Making a bootstrap see the offset charge of a Cooper-pair box with Josephson energy −2 cos φ − 0.25 cos 4φ

An island has H = 4(n − g)² + V in units of e²/2C, with V = −2 cos φ − 0.25 cos 4φ and offset charge g = 0.5. The phase has period 2π, and n = −i d/dφ counts Cooper pairs, with no cut-off. Bound the ground energy E₀.

Bounds, including those on the charging energy, ε and the shift, are rounded outwards (lower ones down, upper ones up). Gaps and percentages come from the printed numbers.

The charging energy is 4n² − 4n + 1. With u = exp(iφ), n − g has the same commutators as n, so squares alone can't prove more than the ground energy at g = 0. But charges are integers, which makes P = n(n − 1) nonnegative.

Subtracting
  2.4n(n − 1)
leaves the charging energy 1.6n² − 1.6n + 1, which is at least 0.6 for all real n. Its offset can only raise the energy, so E₀ ≥ 0.6 + min ε, where ε is the local energy of any exp F under 1.6n² + V. Take
  F = 0.7 cos φ + 0.01 cos 4φ
  ∂F = −0.7 sin φ − 0.04 sin 4φ
  ε = −0.39328 − 0.88 cos φ + 0.392 cos 2φ − 0.0448 cos 3φ + 0.006 cos 4φ + 0.0448 cos 5φ + 0.00128 cos 8φ
A sum of squares proves ε ≥ −1.03, so E₀ ≥ −0.43. On the charge states −1, 0, 1, 2,
  H = [9, −1, 0, 0; −1, 1, −1, 0; 0, −1, 1, −1; 0, 0, −1, 9],
and the vector (0.11, 1, 1, 0.11) gives E₀ ≤ −0.1097.

Level L imposes ⟨O†O⟩ ≥ 0 on products of up to L of V's exponentials, or up to L − 1 and one charge, and ⟨O†PO⟩ ≥ 0 on products of up to L − 1. The duals are checked exactly. The gap is the distance to the best upper bound, relative to the shift E₀(g) − E₀(0) ≈ 0.345.

L | free moments | lower bound without P | with P | gap | seconds
1 | 10 | −0.71 | −0.48 | 1.1 | 0.02
2 | 32 | −0.4558 | −0.1154 | 0.013 | 0.05
3 | 56 | −0.45572647 | −0.11091616 | 4.6×10⁻⁷ | 0.2

A trial state with |n| ≤ 30 gives E₀ ≤ −0.11091600. At g = 0, the last bound without P and a similar trial state put E₀(0) in [−0.45572647, −0.45572646], so the shift lies in [0.34481030, 0.34481047]. At level 2 the heaviest term with P is about 2.7 O†PO, with O ≈ 1 − 0.1u − 0.1u⁻¹, rounded to tenths and without any smaller terms.

kept at level 2 (selected cases) | lower bound | part of the full gain
no P | −0.4558 | 0%
only ⟨P⟩ ≥ 0 | −0.2580 | 58.1%
everything | −0.1154 | 100%

The last optimum without P has ⟨n⟩ = g and ⟨n(n − 1)⟩ = −0.15, which no integer charge allows.

As the offset varies:

g | E₀, from level 2 and a trial state
0.1 | [−0.4332, −0.4300]
0.2 | [−0.3620, −0.3573]
0.3 | [−0.2590, −0.2539]
0.4 | [−0.1597, −0.1543]